Three-index inequalities that P, Q and G leave violated

Example 1: P₂ at 2.55 Å (singlet), in cc-pVDZ

P₂, with its nuclei 2.55 Å apart along z. We keep 10 electrons in 26 localized RHF/cc-pVDZ orbitals, and freeze 20 core electrons. Filled in Hartree–Fock: 1 = s(P1), 2 = σ(P1–P2), 3 = πx(P1–P2), 4 = πy(P1–P2), 5 = s(P2). Empty: 6 = σ*(P1–P2), 7 = πx*(P1–P2), 8 = πy*(P1–P2). Outer (empty, and beyond the valence shells): 9–17 = s, px, py, pz, dxy, dyz, dz², dxz, dx²−y² on P1; 18–26 = s, px, py, pz, dxy, dyz, dz², dxz, dx²−y² on P2.

H is the Hamiltonian in these orbitals, defined by its integrals rounded to doubles, and E₀ is its lowest singlet energy, in this finite basis and not the continuum. Energies are in millihartree, measured from the Hartree–Fock energy, rounded to −681.29515 hartree. Hartree–Fock means the solution that our iterations reach, which need not be the lowest. Bounds are proved, rounding errors included, and other numbers are only computed. The bounds are rounded outwards, and the windows between them come from the printed numbers. A solve can stop short of its optimum, usually by under 0.1 millihartree, so two solves of the same program can differ slightly.

A lower bound L comes from a semidefinite program that writes H − L as a sum of squares, plus terms that vanish at this electron number and spin. The P, Q and G conditions supply the squares O†O in which O is a sum of terms a_p a_q (P), of terms a†_p a†_q (Q), or of terms a†_p a_q and a constant (G). The T2′ condition supplies (C + u)†(C + u) + (C + v)(C + v)†, whose three-body parts cancel. Here C is a sum of cubic terms a†_p a_q a_r, and u and v are sums of single annihilators. The T1 condition supplies C†C + CC† with C a sum of terms a_p a_q a_r. For a singlet, T1 and T2′ each split by the spin of C, into a doublet and a quartet part. The quartet part of T2′ has no u or v, so it is plain T2. The dual program minimizes the energy over one- and two-electron density matrices that give the vanishing terms a zero mean and no allowed square a negative one. No real state need have these relaxed density matrices. A square's mean is a quadratic form in its coefficients, so each condition says that this form's matrix has no negative eigenvalue. To write it, we normal-order the terms with respect to Hartree–Fock, and count distinct products of spin-orbital operators as orthonormal.

An upper bound comes from a trial state, for which we try two or more choices of orbitals and starting point, suggested by a rough solve with the whole T2′ doublet, and keep the most promising. Apart from the bound, we compute the state's second-order perturbation correction, from a random sample of its terms if there are too many to sum.

A selected-CI trial state of about 1 million determinants in natural orbitals gives E₀ ≤ −350.6, and second-order perturbation theory would lower its energy by 1.4. P, Q and G give E₀ ≥ −437.8, so the window between the bounds is 87.2 wide.

We show by hand that no state has the relaxed density matrices of P, Q and G. Any C that is cubic in creators and annihilators has {C†, C} = C†C + CC† ≥ 0, and this anticommutator is at most a two-electron operator. To find short C that violate it, we take the terms that weigh most in the lowest eigenvectors of the T1 and T2 matrices, up to 900 for each spin and symmetry, and run a beam search over sums of up to four of them. Here are a few, picked for both violation and variety, with their coefficients rounded to integers. Spin orbitals are written as an orbital's number and a spin, n is a†a, and means are in thousandths. Everything is real, so ⟨{B†, A}⟩ = ⟨{A†, B}⟩.

Inequality 1 is of type T1, on 1 = s(P1), 4 = πy(P1–P2), 5 = s(P2) and 8 = πy*(P1–P2).
Let A = a8↑ a4↑ a4↓, B = a8↑ a5↑ a5↓ and D = a8↑ a1↑ a1↓.
{A†, A} = 1 − n4↑ − n8↑ − n4↓ + n4↑ n8↑ + n4↑ n4↓ + n4↓ n8↑
{B†, B} = 1 − n5↑ − n8↑ − n5↓ + n5↑ n8↑ + n5↑ n5↓ + n5↓ n8↑
{D†, D} = 1 − n1↑ − n8↑ − n1↓ + n1↑ n8↑ + n1↑ n1↓ + n1↓ n8↑
{A†, B} = a†4↑ a†4↓ a5↓ a5↑
{A†, D} = a†4↑ a†4↓ a1↓ a1↑
{B†, D} = a†5↑ a†5↓ a1↓ a1↑
operator | trial state | relaxed
n4↑ | 789.45 | 773.77
n8↑ | 202.63 | 214.31
n4↓ | 789.45 | 773.77
n4↑ n8↑ | 41.21 | 38.11
n4↑ n4↓ | 717.23 | 691.49
n4↓ n8↑ | 36.57 | 35.22
a†4↑ a†4↓ a5↓ a5↑ | 12.00 | 23.76
a†4↑ a†4↓ a1↓ a1↑ | 12.00 | 23.76
n5↑ | 968.64 | 958.59
n5↓ | 968.64 | 958.59
n5↑ n8↑ | 191.52 | 194.67
n5↑ n5↓ | 948.51 | 950.02
n5↓ n8↑ | 194.55 | 193.97
a†5↑ a†5↓ a1↓ a1↑ | 1.78 | 5.26
n1↑ | 968.64 | 958.59
n1↓ | 968.64 | 958.59
n1↑ n8↑ | 191.53 | 194.67
n1↑ n1↓ | 948.52 | 950.02
n1↓ n8↑ | 194.55 | 193.96
At the relaxed density matrices:
⟨{A†, A}⟩ = 1000 − 773.77 − 214.31 − 773.77 + 38.11 + 691.49 + 35.22 = 2.97
⟨{B†, B}⟩ = 1000 − 958.59 − 214.31 − 958.59 + 194.67 + 950.02 + 193.97 = 207.17
⟨{D†, D}⟩ = 1000 − 958.59 − 214.31 − 958.59 + 194.67 + 950.02 + 193.96 = 207.16
⟨{A†, B}⟩ = 23.76
⟨{A†, D}⟩ = 23.76
⟨{B†, D}⟩ = 5.26
Take C = 8A − B − D. Then ⟨{C†, C}⟩ = 64·2.97 + 207.17 + 207.16 − 16·23.76 − 16·23.76 + 2·5.26 = −145.39.
That is negative, where the trial state gives 871.64. Imposing T1 on these triples of orbitals, with every choice of spins, raises the lower bound by less than 0.01.

Inequality 2 is of type T1, on 1 = s(P1), 3 = πx(P1–P2), 4 = πy(P1–P2), 7 = πx*(P1–P2) and 8 = πy*(P1–P2).
Let A = a7↑ a3↑ a3↓, B = a8↑ a3↑ a4↓, D = a7↑ a4↑ a4↓ and F = a7↑ a1↑ a1↓.
{A†, A} = 1 − n3↑ − n7↑ − n3↓ + n3↑ n7↑ + n3↑ n3↓ + n3↓ n7↑
{B†, B} = 1 − n3↑ − n8↑ − n4↓ + n3↑ n8↑ + n3↑ n4↓ + n4↓ n8↑
{D†, D} = 1 − n4↑ − n7↑ − n4↓ + n4↑ n7↑ + n4↑ n4↓ + n4↓ n7↑
{F†, F} = 1 − n1↑ − n7↑ − n1↓ + n1↑ n7↑ + n1↑ n1↓ + n1↓ n7↑
{A†, B} = a†7↑ a†3↓ a4↓ a8↑
{A†, D} = a†3↑ a†3↓ a4↓ a4↑
{A†, F} = a†3↑ a†3↓ a1↓ a1↑
{B†, D} = a†3↑ a†8↑ a7↑ a4↑
{B†, F} = 0
{D†, F} = a†4↑ a†4↓ a1↓ a1↑
operator | trial state | relaxed
n3↑ | 789.45 | 773.77
n7↑ | 202.63 | 214.31
n3↓ | 789.45 | 773.77
n3↑ n7↑ | 41.21 | 38.11
n3↑ n3↓ | 717.23 | 691.49
n3↓ n7↑ | 36.57 | 35.22
a†7↑ a†3↓ a4↓ a8↑ | −6.79 | −10.13
a†3↑ a†3↓ a4↓ a4↑ | 12.69 | 8.29
a†3↑ a†3↓ a1↓ a1↑ | 12.00 | 23.76
n8↑ | 202.63 | 214.31
n4↓ | 789.45 | 773.77
n3↑ n8↑ | 135.17 | 153.51
n3↑ n4↓ | 662.76 | 627.40
n4↓ n8↑ | 36.57 | 35.22
a†3↑ a†8↑ a7↑ a4↑ | −85.91 | −107.51
n4↑ | 789.45 | 773.77
n4↑ n7↑ | 135.17 | 153.51
n4↑ n4↓ | 717.23 | 691.49
n4↓ n7↑ | 144.07 | 164.01
a†4↑ a†4↓ a1↓ a1↑ | 12.00 | 23.76
n1↑ | 968.64 | 958.59
n1↓ | 968.64 | 958.59
n1↑ n7↑ | 191.53 | 194.67
n1↑ n1↓ | 948.52 | 950.02
n1↓ n7↑ | 194.55 | 193.96
At the relaxed density matrices:
⟨{A†, A}⟩ = 1000 − 773.77 − 214.31 − 773.77 + 38.11 + 691.49 + 35.22 = 2.97
⟨{B†, B}⟩ = 1000 − 773.77 − 214.31 − 773.77 + 153.51 + 627.40 + 35.22 = 54.28
⟨{D†, D}⟩ = 1000 − 773.77 − 214.31 − 773.77 + 153.51 + 691.49 + 164.01 = 247.16
⟨{F†, F}⟩ = 1000 − 958.59 − 214.31 − 958.59 + 194.67 + 950.02 + 193.96 = 207.16
⟨{A†, B}⟩ = −10.13
⟨{A†, D}⟩ = 8.29
⟨{A†, F}⟩ = 23.76
⟨{B†, D}⟩ = −107.51
⟨{D†, F}⟩ = 23.76
Take C = 8A + 5B + 2D − F. Then ⟨{C†, C}⟩ = 64·2.97 + 25·54.28 + 4·247.16 + 207.16 − 80·10.13 + 32·8.29 − 16·23.76 − 20·107.51 − 4·23.76 = −427.64.
That is negative, where the trial state gives 1146.10. Imposing T1 on these triples of orbitals, with every choice of spins, raises the lower bound by 0.02.

Inequality 3 is of type T2, on 3 = πx(P1–P2), 4 = πy(P1–P2), 5 = s(P2), 7 = πx*(P1–P2), 8 = πy*(P1–P2) and 26 = outer dx²−y²(P2).
Let A = a†7↓ a8↑ a4↑, B = a†8↓ a8↑ a3↑, D = a†7↓ a26↑ a5↑ and F = a†4↓ a8↑ a7↑.
{A†, A} = n7↓ + n4↑ n8↑ − n4↑ n7↓ − n7↓ n8↑
{B†, B} = n8↓ + n3↑ n8↑ − n3↑ n8↓ − n8↑ n8↓
{D†, D} = n7↓ + n5↑ n26↑ − n5↑ n7↓ − n7↓ n26↑
{F†, F} = n4↓ + n7↑ n8↑ − n4↓ n7↑ − n4↓ n8↑
{A†, B} = −a†4↑ a†8↓ a7↓ a3↑
{A†, D} = a†4↑ a†8↑ a26↑ a5↑
{A†, F} = −a†4↑ a†4↓ a7↓ a7↑
{B†, D} = 0
{B†, F} = −a†3↑ a†4↓ a8↓ a7↑
{D†, F} = 0
operator | trial state | relaxed
n7↓ | 202.63 | 214.31
n4↑ n8↑ | 41.21 | 38.11
n4↑ n7↓ | 144.07 | 164.01
n7↓ n8↑ | 79.47 | 86.20
a†4↑ a†8↓ a7↓ a3↑ | −6.79 | −10.13
a†4↑ a†8↑ a26↑ a5↑ | −1.91 | −3.74
a†4↑ a†4↓ a7↓ a7↑ | −21.40 | −6.80
n8↓ | 202.63 | 214.31
n3↑ n8↑ | 135.17 | 153.51
n3↑ n8↓ | 144.07 | 164.01
n8↑ n8↓ | 134.55 | 144.26
a†3↑ a†4↓ a8↓ a7↑ | −125.15 | −148.22
n5↑ n26↑ | 3.73 | 2.05
n5↑ n7↓ | 194.54 | 193.96
n7↓ n26↑ | 2.06 | 4.25
n4↓ | 789.45 | 773.77
n7↑ n8↑ | 40.02 | 35.63
n4↓ n7↑ | 144.07 | 164.01
n4↓ n8↑ | 36.57 | 35.22
At the relaxed density matrices:
⟨{A†, A}⟩ = 214.31 + 38.11 − 164.01 − 86.20 = 2.21
⟨{B†, B}⟩ = 214.31 + 153.51 − 164.01 − 144.26 = 59.55
⟨{D†, D}⟩ = 214.31 + 2.05 − 193.96 − 4.25 = 18.15
⟨{F†, F}⟩ = 773.77 + 35.63 − 164.01 − 35.22 = 610.17
⟨{A†, B}⟩ = 10.13
⟨{A†, D}⟩ = −3.74
⟨{A†, F}⟩ = 6.80
⟨{B†, F}⟩ = 148.22
Take C = 15A − 5B + 3D + F. Then ⟨{C†, C}⟩ = 225·2.21 + 25·59.55 + 9·18.15 + 610.17 − 150·10.13 − 90·3.74 + 30·6.80 − 10·148.22 = −374.78.
That is negative, where the trial state gives 4983.77. Imposing T2′ on these triples of orbitals, with every choice of spins and any u and v, raises the lower bound by less than 0.01.

Now we try longer operators. For each condition below we find the lowest eigenvector of its whole matrix at the relaxed density matrices of P, Q and G. We rank its cubic terms by their squared coefficient times their diagonal element's height above that eigenvalue. We take the highest, with every choice of spins on the same orbitals, and impose the condition on those alone, with any u and v for T2′. The eigenvalues are those of that smaller matrix, in thousandths. A negative eigenvalue is a violation, and any above −0.05 is shown as 0.

T2′ doublet:
cubic terms | lowest eigenvalue | fifth | E₀ ≥ | gain
19 | −8.8 | 0 | −437.7 | 0.1
54 | −16.7 | 0 | −437.4 | 0.4
142 | −35.2 | −11.8 | −433.3 | 4.5
424 | −48.8 | −16.7 | −421.7 | 16.1
1366 | −54.4 | −21.8 | −406.1 | 31.7
17576 (all) | −55.0 | −47.6 | −359.2 | 78.6

Example 2: dibromomethane with its Br1–C and C–Br3 bonds stretched to 3.40 Å, in the valence orbitals of 6-31G

The definitions and methods carry over from above, with every symbol now referring to this example.

Dibromomethane (CH₂Br₂, SMILES BrCBr, with its heavy atoms numbered from the left), with its Br1–C and C–Br3 bonds stretched from 1.94 to 3.40 Å. Its nuclei are fixed at these points, in Å:
Br1 2.824 0 −0.21
C 0 0 1.684
Br3 −2.824 0 −0.21
H4 0 −0.901 2.293
H5 0 0.901 2.293
We keep 20 electrons in 14 localized RHF/6-31G valence orbitals, freeze 58 core electrons and leave out everything beyond the span of the intrinsic atomic orbitals (built on a minimal ANO-RCC basis). Filled in Hartree–Fock: 1 = s(Br1), 2 = p(Br1), 3 = py(Br1), 4 = p(Br1) + p(Br3), 5 = sp(C), 6 = σ(C–H4), 7 = σ(C–H5), 8 = s(Br3), 9 = p(Br3), 10 = py(Br3). Empty: 11 = σ*(Br1–C–Br3), 12 = px(C), 13 = σ*(C–H4), 14 = σ*(C–H5).

Energies are in millihartree, measured from the Hartree–Fock energy, rounded to −5182.79549 hartree.

A selected-CI trial state of about 20,000 determinants in natural orbitals gives E₀ ≤ −217.4, and second-order perturbation theory would lower its energy by less than 0.01. P, Q and G give E₀ ≥ −245.9, so the window between the bounds is 28.5 wide.

Inequality 1 is of type T2, on 4 = p(Br1) + p(Br3), 11 = σ*(Br1–C–Br3) and 12 = px(C).
Let A = a†11↓ a12↑ a4↑ and B = a†4↓ a12↑ a11↑.
{A†, A} = n11↓ + n4↑ n12↑ − n4↑ n11↓ − n11↓ n12↑
{B†, B} = n4↓ + n11↑ n12↑ − n4↓ n11↑ − n4↓ n12↑
{A†, B} = −a†4↑ a†4↓ a11↓ a11↑
operator | trial state | relaxed
n11↓ | 336.1 | 327.7
n4↑ n12↑ | 66.3 | 53.5
n4↑ n11↓ | 171.6 | 151.4
n11↓ n12↑ | 204.5 | 214.4
a†4↑ a†4↓ a11↓ a11↑ | −75.1 | −130.4
n4↓ | 658.7 | 684.5
n11↑ n12↑ | 57.5 | 74.3
n4↓ n11↑ | 171.6 | 151.4
n4↓ n12↑ | 235.9 | 205.8
At the relaxed density matrices:
⟨{A†, A}⟩ = 327.7 + 53.5 − 151.4 − 214.4 = 15.4
⟨{B†, B}⟩ = 684.5 + 74.3 − 151.4 − 205.8 = 401.6
⟨{A†, B}⟩ = 130.4
Take C = 3A − B. Then ⟨{C†, C}⟩ = 9·15.4 + 401.6 − 6·130.4 = −242.2.
That is negative, where the trial state gives 94.8. Imposing T2′ on these triples of orbitals, with every choice of spins and any u and v, raises the lower bound by 0.18.

Inequality 2 is of type T1, on 4 = p(Br1) + p(Br3), 5 = sp(C), 11 = σ*(Br1–C–Br3) and 12 = px(C).
Let A = a12↑ a11↑ a5↓ and B = a12↑ a4↑ a4↓.
{A†, A} = 1 − n11↑ − n12↑ − n5↓ + n11↑ n12↑ + n5↓ n11↑ + n5↓ n12↑
{B†, B} = 1 − n4↑ − n12↑ − n4↓ + n4↑ n12↑ + n4↑ n4↓ + n4↓ n12↑
{A†, B} = a†11↑ a†5↓ a4↓ a4↑
operator | trial state | relaxed
n11↑ | 336.1 | 327.7
n12↑ | 329.1 | 295.0
n5↓ | 727.2 | 753.6
n11↑ n12↑ | 57.5 | 74.3
n5↓ n11↑ | 176.6 | 161.8
n5↓ n12↑ | 199.6 | 162.8
a†11↑ a†5↓ a4↓ a4↑ | 20.3 | 38.4
n4↑ | 658.7 | 684.5
n4↓ | 658.7 | 684.5
n4↑ n12↑ | 66.3 | 53.5
n4↑ n4↓ | 370.2 | 428.8
n4↓ n12↑ | 235.9 | 205.8
At the relaxed density matrices:
⟨{A†, A}⟩ = 1000 − 327.7 − 295.0 − 753.6 + 74.3 + 161.8 + 162.8 = 22.6
⟨{B†, B}⟩ = 1000 − 684.5 − 295.0 − 684.5 + 53.5 + 428.8 + 205.8 = 24.1
⟨{A†, B}⟩ = 38.4
Take C = A − B. Then ⟨{C†, C}⟩ = 22.6 + 24.1 − 2·38.4 = −30.1.
That is negative, where the trial state gives 26.6. Imposing T1 on these triples of orbitals, with every choice of spins, raises the lower bound by 0.42.

Inequality 3 is of type T2, on 4 = p(Br1) + p(Br3), 5 = sp(C) and 12 = px(C).
Let A = a†5↓ a12↑ a4↑, B = a†4↓ a12↑ a5↑ and D = a†12↓ a12↑ a5↑.
{A†, A} = n5↓ + n4↑ n12↑ − n4↑ n5↓ − n5↓ n12↑
{B†, B} = n4↓ + n5↑ n12↑ − n4↓ n5↑ − n4↓ n12↑
{D†, D} = n12↓ + n5↑ n12↑ − n5↑ n12↓ − n12↑ n12↓
{A†, B} = −a†4↑ a†4↓ a5↓ a5↑
{A†, D} = −a†4↑ a†12↓ a5↓ a5↑
{B†, D} = a†12↓ a4↓ − n5↑ a†12↓ a4↓ − n12↑ a†12↓ a4↓
operator | trial state | relaxed
n5↓ | 727.2 | 753.6
n4↑ n12↑ | 66.3 | 53.5
n4↑ n5↓ | 561.6 | 609.8
n5↓ n12↑ | 199.6 | 162.8
a†4↑ a†4↓ a5↓ a5↑ | 31.2 | 61.7
a†4↑ a†12↓ a5↓ a5↑ | −34.1 | −35.0
n4↓ | 658.7 | 684.5
n5↑ n12↑ | 230.8 | 203.4
n4↓ n5↑ | 561.6 | 609.8
n4↓ n12↑ | 235.9 | 205.8
a†12↓ a4↓ | −171.9 | −162.5
n5↑ a†12↓ a4↓ | −119.5 | −123.7
n12↑ a†12↓ a4↓ | 80.4 | 70.9
n12↓ | 329.1 | 295.0
n5↑ n12↓ | 199.6 | 162.8
n12↑ n12↓ | 36.5 | 36.2
At the relaxed density matrices:
⟨{A†, A}⟩ = 753.6 + 53.5 − 609.8 − 162.8 = 34.5
⟨{B†, B}⟩ = 684.5 + 203.4 − 609.8 − 205.8 = 72.3
⟨{D†, D}⟩ = 295.0 + 203.4 − 162.8 − 36.2 = 299.4
⟨{A†, B}⟩ = −61.7
⟨{A†, D}⟩ = 35.0
⟨{B†, D}⟩ = −162.5 + 123.7 − 70.9 = −109.7
Take C = 3A + 3B + D. Then ⟨{C†, C}⟩ = 9·34.5 + 9·72.3 + 299.4 − 18·61.7 + 6·35.0 − 6·109.7 = −298.2.
That is negative, where the trial state gives 288.7. Imposing T2′ on these triples of orbitals, with every choice of spins and any u and v, raises the lower bound by 0.18.

Inequality 4 is of type T1, on 4 = p(Br1) + p(Br3), 5 = sp(C), 7 = σ(C–H5), 12 = px(C), 13 = σ*(C–H4) and 14 = σ*(C–H5).
Let A = a14↑ a12↑ a7↑, B = a14↑ a12↑ a5↑, D = a13↑ a7↑ a4↑ and F = a13↑ a5↑ a4↑.
{A†, A} = 1 − n7↑ − n12↑ − n14↑ + n7↑ n12↑ + n7↑ n14↑ + n12↑ n14↑
{B†, B} = 1 − n5↑ − n12↑ − n14↑ + n5↑ n12↑ + n5↑ n14↑ + n12↑ n14↑
{D†, D} = 1 − n4↑ − n7↑ − n13↑ + n4↑ n7↑ + n4↑ n13↑ + n7↑ n13↑
{F†, F} = 1 − n4↑ − n5↑ − n13↑ + n4↑ n5↑ + n4↑ n13↑ + n5↑ n13↑
{A†, B} = −a†7↑ a5↑ + n12↑ a†7↑ a5↑ + n14↑ a†7↑ a5↑
{A†, D} = −a†12↑ a†14↑ a13↑ a4↑
{A†, F} = 0
{B†, D} = 0
{B†, F} = −a†12↑ a†14↑ a13↑ a4↑
{D†, F} = −a†7↑ a5↑ + n4↑ a†7↑ a5↑ + n13↑ a†7↑ a5↑
operator | trial state | relaxed
n7↑ | 966.79 | 961.83
n12↑ | 329.08 | 295.01
n14↑ | 13.58 | 18.62
n7↑ n12↑ | 317.05 | 275.12
n7↑ n14↑ | 2.97 | 1.57
n12↑ n14↑ | 3.80 | 9.40
a†7↑ a5↑ | 72.40 | 64.40
n12↑ a†7↑ a5↑ | 26.13 | 20.25
n14↑ a†7↑ a5↑ | −0.73 | −1.69
a†12↑ a†14↑ a13↑ a4↑ | 0.24 | 3.79
n5↑ | 727.16 | 753.57
n5↑ n12↑ | 230.77 | 203.39
n5↑ n14↑ | 8.60 | 8.42
n4↑ | 658.67 | 684.48
n13↑ | 13.58 | 18.62
n4↑ n7↑ | 632.83 | 658.43
n4↑ n13↑ | 8.51 | 13.14
n7↑ n13↑ | 12.32 | 10.25
n4↑ a†7↑ a5↑ | 60.35 | 53.34
n13↑ a†7↑ a5↑ | 1.43 | −1.88
n4↑ n5↑ | 431.31 | 485.81
n5↑ n13↑ | 8.60 | 8.42
At the relaxed density matrices:
⟨{A†, A}⟩ = 1000 − 961.83 − 295.01 − 18.62 + 275.12 + 1.57 + 9.40 = 10.63
⟨{B†, B}⟩ = 1000 − 753.57 − 295.01 − 18.62 + 203.39 + 8.42 + 9.40 = 154.01
⟨{D†, D}⟩ = 1000 − 684.48 − 961.83 − 18.62 + 658.43 + 13.14 + 10.25 = 16.89
⟨{F†, F}⟩ = 1000 − 684.48 − 753.57 − 18.62 + 485.81 + 13.14 + 8.42 = 50.70
⟨{A†, B}⟩ = −64.40 + 20.25 − 1.69 = −45.84
⟨{A†, D}⟩ = −3.79
⟨{B†, F}⟩ = −3.79
⟨{D†, F}⟩ = −64.40 + 53.34 − 1.88 = −12.94
Take C = 8A + 2B + 2D + F. Then ⟨{C†, C}⟩ = 64·10.63 + 4·154.01 + 4·16.89 + 50.70 − 32·45.84 − 32·3.79 − 4·3.79 − 4·12.94 = −240.46.
That is negative, where the trial state gives 165.45. Imposing T1 on these triples of orbitals, with every choice of spins, raises the lower bound by 0.28.

Inequality 5 is of type T2, on 4 = p(Br1) + p(Br3), 5 = sp(C), 7 = σ(C–H5) and 14 = σ*(C–H5).
Let A = a†4↑ a14↑ a7↑, B = a†4↓ a14↓ a7↑, D = a†4↑ a14↑ a5↑ and F = a†4↓ a14↓ a5↑.
{A†, A} = n4↑ − n4↑ n7↑ − n4↑ n14↑ + n7↑ n14↑
{B†, B} = n4↓ − n4↓ n7↑ + n7↑ n14↓ − n4↓ n14↓
{D†, D} = n4↑ − n4↑ n5↑ − n4↑ n14↑ + n5↑ n14↑
{F†, F} = n4↓ − n4↓ n5↑ + n5↑ n14↓ − n4↓ n14↓
{A†, B} = a†14↑ a†4↓ a14↓ a4↑
{A†, D} = −n4↑ a†7↑ a5↑ + n14↑ a†7↑ a5↑
{A†, F} = 0
{B†, D} = 0
{B†, F} = −n4↓ a†7↑ a5↑ + n14↓ a†7↑ a5↑
{D†, F} = a†14↑ a†4↓ a14↓ a4↑
operator | trial state | relaxed
n4↑ | 658.67 | 684.48
n4↑ n7↑ | 632.83 | 658.43
n4↑ n14↑ | 8.51 | 13.14
n7↑ n14↑ | 2.97 | 1.57
a†14↑ a†4↓ a14↓ a4↑ | −0.28 | −2.09
n4↑ a†7↑ a5↑ | 60.35 | 53.34
n14↑ a†7↑ a5↑ | −0.73 | −1.69
n4↓ | 658.67 | 684.48
n4↓ n7↑ | 644.15 | 668.87
n7↑ n14↓ | 3.85 | 2.32
n4↓ n14↓ | 8.51 | 13.14
n4↓ a†7↑ a5↑ | 25.60 | 16.90
n14↓ a†7↑ a5↑ | −0.34 | −2.11
n4↑ n5↑ | 431.31 | 485.81
n5↑ n14↑ | 8.60 | 8.42
n4↓ n5↑ | 561.60 | 609.83
n5↑ n14↓ | 9.07 | 9.92
At the relaxed density matrices:
⟨{A†, A}⟩ = 684.48 − 658.43 − 13.14 + 1.57 = 14.48
⟨{B†, B}⟩ = 684.48 − 668.87 + 2.32 − 13.14 = 4.79
⟨{D†, D}⟩ = 684.48 − 485.81 − 13.14 + 8.42 = 193.95
⟨{F†, F}⟩ = 684.48 − 609.83 + 9.92 − 13.14 = 71.43
⟨{A†, B}⟩ = −2.09
⟨{A†, D}⟩ = −53.34 − 1.69 = −55.03
⟨{B†, F}⟩ = −16.90 − 2.11 = −19.01
⟨{D†, F}⟩ = −2.09
Take C = 4A + 3B + D + F. Then ⟨{C†, C}⟩ = 16·14.48 + 9·4.79 + 193.95 + 71.43 − 24·2.09 − 8·55.03 − 6·19.01 − 2·2.09 = −68.47.
That is negative, where the trial state gives 87.06. Imposing T2′ on these triples of orbitals, with every choice of spins and any u and v, raises the lower bound by 0.02.

Now we try longer operators.

T1 doublet:
cubic terms | lowest eigenvalue | fifth | E₀ ≥ | gain
14 | −40.4 | 0 | −245.1 | 0.8
46 | −44.9 | −1.7 | −244.1 | 1.8
130 | −46.8 | −13.2 | −240.7 | 5.2
362 | −47.0 | −15.1 | −239.6 | 6.3
910 (all) | −47.0 | −23.1 | −229.5 | 16.4

T1 quartet:
cubic terms | lowest eigenvalue | fifth | E₀ ≥ | gain
10 | −3.1 | 0 | −245.9 | 0.0
30 | −5.5 | 0 | −245.8 | 0.1
100 | −6.4 | −0.2 | −245.2 | 0.7
364 (all) | −6.4 | −3.4 | −244.0 | 1.9

T2′ doublet:
cubic terms | lowest eigenvalue | fifth | E₀ ≥ | gain
15 | −49.2 | 0 | −245.3 | 0.6
44 | −78.7 | −22.0 | −244.5 | 1.4
144 | −89.8 | −39.9 | −242.8 | 3.1
382 | −93.2 | −48.1 | −235.5 | 10.4
1218 | −93.5 | −50.8 | −232.5 | 13.4
2744 (all) | −93.6 | −56.4 | −219.2 | 26.7

Example 3: [CH₃O···H···H]⁻ with H1 1.01 Å from O and 1.48 Å from H7 (singlet), in 6-31G

The definitions and methods carry over from above, with every symbol now referring to this example.

The reacting complex [CH₃O···H···H]⁻, with H1 1.01 Å from O and 1.48 Å from H7, in a straight line. Its nuclei are fixed at these points, in Å:
H1 0.085 −1.264 0
O −0.517 −0.452 0
C 0.278 0.708 0
H4 −0.408 1.553 0
H5 0.912 0.765 −0.892
H6 0.912 0.765 0.892
H7 0.966 −2.453 0
We keep 16 electrons in 26 localized RHF/6-31G orbitals, and freeze 4 core electrons. Filled in Hartree–Fock: 1 = σ(H1–O), 2 = sp(O), 3 = pz(O), 4 = σ(O–C), 5 = σ(C–H4), 6 = σ(C–H5), 7 = σ(C–H6), 8 = s(H7). Empty: 9 = σ*(H1–O), 10 = σ*(O–C), 11 = σ*(C–H4), 12 = σ*(C–H5), 13 = σ*(C–H6). Outer (empty, and beyond the valence shells): 14 = s on H1; 15–18 = s, px, py, pz on O; 19–22 = s, px, py, pz on C; 23 = s on H4; 24 = s on H5; 25 = s on H6; 26 = s on H7.

Energies are in millihartree, measured from the Hartree–Fock energy, rounded to −115.46310 hartree.

A selected-CI trial state of about 1.9 million determinants in localized orbitals gives E₀ ≤ −254.6, and second-order perturbation theory would lower its energy by 1.3. P, Q and G give E₀ ≥ −324.0, so the window between the bounds is 69.4 wide.

Inequality 1 is of type T1, on 1 = σ(H1–O), 8 = s(H7) and 9 = σ*(H1–O).
Let C = a9↑ a8↑ a1↑.
{C†, C} = 1 − n1↑ − n8↑ − n9↑ + n1↑ n8↑ + n1↑ n9↑ + n8↑ n9↑
operator | trial state | relaxed
n1↑ | 988.37 | 983.93
n8↑ | 988.19 | 972.59
n9↑ | 15.25 | 21.23
n1↑ n8↑ | 976.79 | 963.67
n1↑ n9↑ | 7.41 | 8.34
n8↑ n9↑ | 8.88 | 5.08
At the relaxed density matrices:
⟨{C†, C}⟩ = 1000 − 983.93 − 972.59 − 21.23 + 963.67 + 8.34 + 5.08 = −0.66
That is negative, where the trial state gives 1.27. Imposing T1 on this triple of orbitals, with every choice of spins, raises the lower bound by 0.02.

Inequality 2 is of type T2, on 5 = σ(C–H4), 6 = σ(C–H5), 8 = s(H7), 11 = σ*(C–H4) and 12 = σ*(C–H5).
Let A = a†8↓ a11↑ a5↑ and B = a†8↓ a12↑ a6↑.
{A†, A} = n8↓ + n5↑ n11↑ − n5↑ n8↓ − n8↓ n11↑
{B†, B} = n8↓ + n6↑ n12↑ − n6↑ n8↓ − n8↓ n12↑
{A†, B} = a†5↑ a†11↑ a12↑ a6↑
operator | trial state | relaxed
n8↓ | 988.19 | 972.59
n5↑ n11↑ | 1.79 | 2.15
n5↑ n8↓ | 973.87 | 963.52
n8↓ n11↑ | 11.47 | 11.57
a†5↑ a†11↑ a12↑ a6↑ | −0.28 | −0.61
n6↑ n12↑ | 2.65 | 3.21
n6↑ n8↓ | 973.86 | 964.29
n8↓ n12↑ | 12.31 | 11.03
At the relaxed density matrices:
⟨{A†, A}⟩ = 972.59 + 2.15 − 963.52 − 11.57 = −0.35
⟨{B†, B}⟩ = 972.59 + 3.21 − 964.29 − 11.03 = 0.48
⟨{A†, B}⟩ = −0.61
Take C = 2A + B. Then ⟨{C†, C}⟩ = −4·0.35 + 0.48 − 4·0.61 = −3.36.
That is negative, where the trial state gives 22.11. Imposing T2′ on these triples of orbitals, with every choice of spins and any u and v, raises the lower bound by less than 0.01.

Inequality 3 is of type T2, on 6 = σ(C–H5), 7 = σ(C–H6), 8 = s(H7), 12 = σ*(C–H5) and 13 = σ*(C–H6).
Let A = a†8↑ a12↑ a6↑ and B = a†8↑ a13↑ a7↑.
{A†, A} = n8↑ − n6↑ n8↑ + n6↑ n12↑ − n8↑ n12↑
{B†, B} = n8↑ − n7↑ n8↑ + n7↑ n13↑ − n8↑ n13↑
{A†, B} = a†6↑ a†12↑ a13↑ a7↑
operator | trial state | relaxed
n8↑ | 988.19 | 972.59
n6↑ n8↑ | 973.84 | 964.64
n6↑ n12↑ | 2.65 | 3.21
n8↑ n12↑ | 12.28 | 10.74
a†6↑ a†12↑ a13↑ a7↑ | −0.26 | −0.57
n7↑ n8↑ | 973.84 | 964.64
n7↑ n13↑ | 2.65 | 3.21
n8↑ n13↑ | 12.28 | 10.74
At the relaxed density matrices:
⟨{A†, A}⟩ = 972.59 − 964.64 + 3.21 − 10.74 = 0.42
⟨{B†, B}⟩ = 972.59 − 964.64 + 3.21 − 10.74 = 0.42
⟨{A†, B}⟩ = −0.57
Take C = A + B. Then ⟨{C†, C}⟩ = 0.42 + 0.42 − 2·0.57 = −0.30.
That is negative, where the trial state gives 8.92. Imposing T2′ on these triples of orbitals, with every choice of spins and any u and v, raises the lower bound by less than 0.01.

Inequality 4 is of type T1, on 5 = σ(C–H4), 6 = σ(C–H5), 7 = σ(C–H6), 9 = σ*(H1–O), 11 = σ*(C–H4), 12 = σ*(C–H5) and 13 = σ*(C–H6).
Let A = a11↑ a5↑ a9↓, B = a12↑ a6↑ a9↓ and D = a13↑ a7↑ a9↓.
{A†, A} = 1 − n5↑ − n11↑ − n9↓ + n5↑ n11↑ + n5↑ n9↓ + n9↓ n11↑
{B†, B} = 1 − n6↑ − n12↑ − n9↓ + n6↑ n12↑ + n6↑ n9↓ + n9↓ n12↑
{D†, D} = 1 − n7↑ − n13↑ − n9↓ + n7↑ n13↑ + n7↑ n9↓ + n9↓ n13↑
{A†, B} = a†5↑ a†11↑ a12↑ a6↑
{A†, D} = a†5↑ a†11↑ a13↑ a7↑
{B†, D} = a†6↑ a†12↑ a13↑ a7↑
operator | trial state | relaxed
n5↑ | 985.48 | 981.14
n11↑ | 11.66 | 18.03
n9↓ | 15.25 | 21.23
n5↑ n11↑ | 1.79 | 2.15
n5↑ n9↓ | 14.95 | 12.31
n9↓ n11↑ | 0.26 | 6.43
a†5↑ a†11↑ a12↑ a6↑ | −0.28 | −0.61
a†5↑ a†11↑ a13↑ a7↑ | −0.28 | −0.61
n6↑ | 985.46 | 980.98
n12↑ | 12.55 | 19.31
n6↑ n12↑ | 2.65 | 3.21
n6↑ n9↓ | 14.97 | 11.83
n9↓ n12↑ | 0.35 | 7.35
a†6↑ a†12↑ a13↑ a7↑ | −0.26 | −0.57
n7↑ | 985.46 | 980.98
n13↑ | 12.55 | 19.31
n7↑ n13↑ | 2.65 | 3.21
n7↑ n9↓ | 14.97 | 11.83
n9↓ n13↑ | 0.35 | 7.35
At the relaxed density matrices:
⟨{A†, A}⟩ = 1000 − 981.14 − 18.03 − 21.23 + 2.15 + 12.31 + 6.43 = 0.49
⟨{B†, B}⟩ = 1000 − 980.98 − 19.31 − 21.23 + 3.21 + 11.83 + 7.35 = 0.87
⟨{D†, D}⟩ = 1000 − 980.98 − 19.31 − 21.23 + 3.21 + 11.83 + 7.35 = 0.87
⟨{A†, B}⟩ = −0.61
⟨{A†, D}⟩ = −0.61
⟨{B†, D}⟩ = −0.57
Take C = A + B + D. Then ⟨{C†, C}⟩ = 0.49 + 0.87 + 0.87 − 2·0.61 − 2·0.61 − 2·0.57 = −1.35.
That is negative, where the trial state gives 12.39. Imposing T1 on these triples of orbitals, with every choice of spins, raises the lower bound by less than 0.01.

Inequality 5 is of type T1, on 1 = σ(H1–O), 2 = sp(O), 8 = s(H7) and 9 = σ*(H1–O).
Let A = a9↑ a1↑ a8↓, B = a8↑ a1↑ a9↓, D = a9↑ a8↑ a1↓ and F = a9↑ a8↑ a2↓.
{A†, A} = 1 − n1↑ − n9↑ − n8↓ + n1↑ n9↑ + n1↑ n8↓ + n8↓ n9↑
{B†, B} = 1 − n1↑ − n8↑ − n9↓ + n1↑ n8↑ + n1↑ n9↓ + n8↑ n9↓
{D†, D} = 1 − n8↑ − n9↑ − n1↓ + n8↑ n9↑ + n1↓ n8↑ + n1↓ n9↑
{F†, F} = 1 − n8↑ − n9↑ − n2↓ + n8↑ n9↑ + n2↓ n8↑ + n2↓ n9↑
{A†, B} = a†9↑ a†8↓ a9↓ a8↑
{A†, D} = a†1↑ a†8↓ a1↓ a8↑
{A†, F} = a†1↑ a†8↓ a2↓ a8↑
{B†, D} = −a†1↑ a†9↓ a1↓ a9↑
{B†, F} = −a†1↑ a†9↓ a2↓ a9↑
{D†, F} = −a†1↓ a2↓ + n8↑ a†1↓ a2↓ + n9↑ a†1↓ a2↓
operator | trial state | relaxed
n1↑ | 988.37 | 983.93
n9↑ | 15.25 | 21.23
n8↓ | 988.19 | 972.59
n1↑ n9↑ | 7.41 | 8.34
n1↑ n8↓ | 977.02 | 963.75
n8↓ n9↑ | 9.95 | 7.51
a†9↑ a†8↓ a9↓ a8↑ | 1.08 | 2.43
a†1↑ a†8↓ a1↓ a8↑ | 0.23 | 0.08
a†1↑ a†8↓ a2↓ a8↑ | −0.03 | −0.60
n8↑ | 988.19 | 972.59
n9↓ | 15.25 | 21.23
n1↑ n8↑ | 976.79 | 963.67
n1↑ n9↓ | 10.11 | 11.00
n8↑ n9↓ | 9.95 | 7.51
a†1↑ a†9↓ a1↓ a9↑ | 2.71 | 2.66
a†1↑ a†9↓ a2↓ a9↑ | −0.28 | −0.94
n1↓ | 988.37 | 983.93
n8↑ n9↑ | 8.88 | 5.08
n1↓ n8↑ | 977.02 | 963.75
n1↓ n9↑ | 10.11 | 11.00
a†1↓ a2↓ | 2.20 | 4.06
n8↑ a†1↓ a2↓ | 2.11 | 2.93
n9↑ a†1↓ a2↓ | 0.89 | 1.09
n2↓ | 990.12 | 984.51
n2↓ n8↑ | 978.54 | 963.28
n2↓ n9↑ | 14.13 | 15.65
At the relaxed density matrices:
⟨{A†, A}⟩ = 1000 − 983.93 − 21.23 − 972.59 + 8.34 + 963.75 + 7.51 = 1.85
⟨{B†, B}⟩ = 1000 − 983.93 − 972.59 − 21.23 + 963.67 + 11.00 + 7.51 = 4.43
⟨{D†, D}⟩ = 1000 − 972.59 − 21.23 − 983.93 + 5.08 + 963.75 + 11.00 = 2.08
⟨{F†, F}⟩ = 1000 − 972.59 − 21.23 − 984.51 + 5.08 + 963.28 + 15.65 = 5.68
⟨{A†, B}⟩ = 2.43
⟨{A†, D}⟩ = 0.08
⟨{A†, F}⟩ = −0.60
⟨{B†, D}⟩ = −2.66
⟨{B†, F}⟩ = 0.94
⟨{D†, F}⟩ = −4.06 + 2.93 + 1.09 = −0.04
Take C = 3A − 3B − 3D + F. Then ⟨{C†, C}⟩ = 9·1.85 + 9·4.43 + 9·2.08 + 5.68 − 18·2.43 − 18·0.08 − 6·0.60 − 18·2.66 − 6·0.94 + 6·0.04 = −21.14.
That is negative, where the trial state gives 35.26. Imposing T1 on these triples of orbitals, with every choice of spins, raises the lower bound by 0.03.

Now we try longer operators.

T1 quartet:
cubic terms | lowest eigenvalue | fifth | E₀ ≥ | gain
10 | 0 | 0 | −324.0 | 0.0
30 | −1.2 | 0 | −324.0 | 0.0
100 | −2.6 | −0.2 | −323.7 | 0.3
300 | −3.5 | −1.8 | −323.3 | 0.7
1000 | −3.8 | −2.8 | −321.2 | 2.8
2600 (all) | −3.8 | −3.4 | −318.6 | 5.4

T2 quartet:
cubic terms | lowest eigenvalue | fifth | E₀ ≥ | gain
10 | 0 | 0 | −324.0 | 0.0
30 | −4.3 | −0.3 | −323.4 | 0.6
100 | −7.2 | −2.8 | −322.5 | 1.5
300 | −8.3 | −3.9 | −321.4 | 2.6
1000 | −9.1 | −5.4 | −319.2 | 4.8
3000 | −9.3 | −6.6 | −314.0 | 10.0
8450 (all) | −9.4 | −8.1 | −298.0 | 26.0

T2′ doublet:
cubic terms | lowest eigenvalue | fifth | E₀ ≥ | gain
17 | 0 | 0 | −324.0 | 0.0
47 | −8.5 | 0 | −322.8 | 1.2
163 | −18.5 | −2.3 | −318.3 | 5.7
468 | −24.1 | −7.7 | −312.0 | 12.0
1518 | −28.6 | −17.6 | −297.8 | 26.2
4340 | −31.0 | −22.8 | −280.4 | 43.6
17576 (all) | −31.9 | −28.2 | −257.6 | 66.4